The mixture A₂₀B₅ in a three-dimensional trap, with Gaussian forces

20 bosons A of mass 1 and five bosons B of mass 6 move in ℝ³, each with p²/2m + ½mx² (ħ = ω = 1). A pair at distance r has V = −0.2 exp(−r²) for AA, V = −0.4 exp(−r²) for AB and V = 0.1 exp(−r²) for BB. E is the ground-state energy.

Bounds, including those on the pairs' levels, are rounded outwards (lower ones down, upper ones up). The gap and percentages come from the printed numbers.

The total mass is 20 + 30 = 50. Post's identity makes H − 3/2 a sum of pair terms ½wp² + ½kr² + V, with k = mm′/50 and w = (m + m′)²/(50mm′). Bazley's projection certifies their levels.
pair | number | k | w | √(wk) | first order | level ≥
AA | 190 | 1/50 | 2/25 | 0.04000 | 0.0600 − 0.0385 | 0.0014
AB | 100 | 3/25 | 49/300 | 0.1400 | 0.2100 − 0.1254 | 0.0549
BB | 10 | 18/25 | 2/25 | 0.2400 | 0.3600 + 0.0650 | 0.4240
So E ≥ 1.5 + 190 × 0.0014 + 100 × 0.0549 + 10 × 0.4240 = 11.4960.

The internal kinetic energy of A₂₀ and B₅ can be reshared, since any normalized mix of pᵢ − P/N, pⱼ − P′/N′ and two species' relative momentum is conjugate to r, with P and P′ their total momenta. A share s from N bosons of total mass M gives like pairs w = 4s/M, and n unlike pairs √w = Σ√(s(N − 1)²/Mn) + √((M + M′)²/50MM′n). A gives 0.49 (was 2/5) to AA and 0.51 (was 3/5) to AB; B gives 0.69 (was 2/5) to AB and 0.31 (was 3/5) to BB (0.40 s to optimize).
pair | w, rounded down | √(wk) | first order | level ≥
AA | 0.49 × 1/5 ≥ 0.098000 | 0.04427 | 0.0664 − 0.0347 | 0.0149
AB | [√(0.51 × 361/2000) + √(0.69 × 2/375) + √(1/1200)]² ≥ 0.15439 | 0.1361 | 0.2042 − 0.1283 | 0.0452
BB | 0.31 × 2/15 ≥ 0.041333 | 0.1725 | 0.2588 + 0.0725 | 0.3303
Now E ≥ 1.5 + 190 × 0.0149 + 100 × 0.0452 + 10 × 0.3303 = 12.1540.

From above take exp(−½Σar²), with a = 0.041 for AA, 0.2 for AB and 0.73 for BB. A pair has ⟨r²⟩ = (3/2)R and ⟨exp(−r²)⟩ = (1 + R)^(−3/2), where R is its resistance in a network of conductances a. Modes within A have stiffness 20 × 0.041 + 5 × 0.2 = 1.82 and within B have stiffness 20 × 0.2 + 5 × 0.73 = 7.65. Energies are rounded up.
pair | R | (3/4)a(1/m + 1/m′) | (3/4)kR | ⟨V⟩ | all such pairs
AA | 2/1.82 ≈ 1.0989 | 0.06150 | 0.01649 | −0.06577 | 2.32180
AB | (19/20)/1.82 + (4/5)/7.65 + 1/20.00 ≈ 0.67655 | 0.17500 | 0.06089 | −0.18426 | 5.16300
BB | 2/7.65 ≈ 0.26144 | 0.18250 | 0.14118 | 0.07059 | 3.94270
With the centre of mass, E ≤ 12.9275.

So 12.1540 ≤ E ≤ 12.9275. The gap 0.7735 is 2.4% of the trial state's Σ|⟨V⟩| = 31.6, and resharing closed 46% of Post's. Gaussians of the unrounded widths overshoot the reshared levels by totals of 0.5140 for AA, 0.2581 for AB and 0.0004 for BB, leaving 0.0010 for the trial state's extra kinetic energy and rounding. Attraction wins, as E is below the free 37.5.

Changing only AB gives:
V for AB | A's share to AB | Post | reshared | upper
0.4 exp(−r²) | 0.18 | 36.756 | 40.820 | 42.883
−0.2 exp(−r²) | 0.43 | 19.976 | 21.114 | 21.768
−0.8 exp(−r²) | 0.62 | −9.004 | −8.010 | −7.095